A Landau-level droplet of seven bosons at L = 6 with V₀, V₂ and V₄ repulsion: bounds from pair numbers

Seven bosons in the plane are restricted to one Landau level, with orbitals of angular momentum 0, 1, 2, … and total angular momentum L = 6, which leaves 11 states. A pair of relative angular momentum m (even) has the energy V_m = 1 at m = 0, 0.5 at m = 2, 0.25 at m = 4 and 0 beyond. Bound the least interaction energy E.

After allowing for any numerical error, bounds are rounded outwards (lower ones down, upper ones up).

The energy is Σ V_m n_m, where n_m ≥ 0 is the mean number of pairs with that m, so conditions on the n_m bound it from below. The m of the 21 pairs sum to 7/2 times the part of L that isn't in the centre of mass, so Σ m n_m ≤ 7·6/2 = 21, a mean m ≤ 1. The optimum, on the convex hull of V_m, is n₀ = 10.5 and n₂ = 10.5, with V₀ = 1 and V₂ = 0.5, so E ≥ 10.5·1 + 10.5·0.5 → 15.750.

The guiding-centre structure factor at wave number √x is a mean square. Averaged over directions, that says S(x) = 3.5 exp(x/2) + Σ n_m L_m(x) ≥ 0, with Laguerre's L_m. That optimum satisfies this at all 19 points tried, so nothing is gained.

From above, the best single configuration, in the orbitals 0⁵ 3² (exponents are occupations), has n₀, n₂, …, n₆ ≈ 12.81, 7.69, 0.19, 0.31 and, from all its unrounded n_m, E ≤ 16.704. Diagonalization gives 10.50, 10.50, 0, 0 and E ≤ 15.751. So the pair bound is already sharp, to within 10⁻⁶ before rounding.

For L = 3 to 8, the best of these methods, rerun at each L, put E in [18.375, 18.376], [17.500, 17.501], [16.625, 16.626], [15.750, 15.751], [14.875, 14.876], [14.000, 14.532]. So it falls strictly on reaching L = 4, 5, 6, 7 and 8, where the lowest state can't be a centre-of-mass excitation.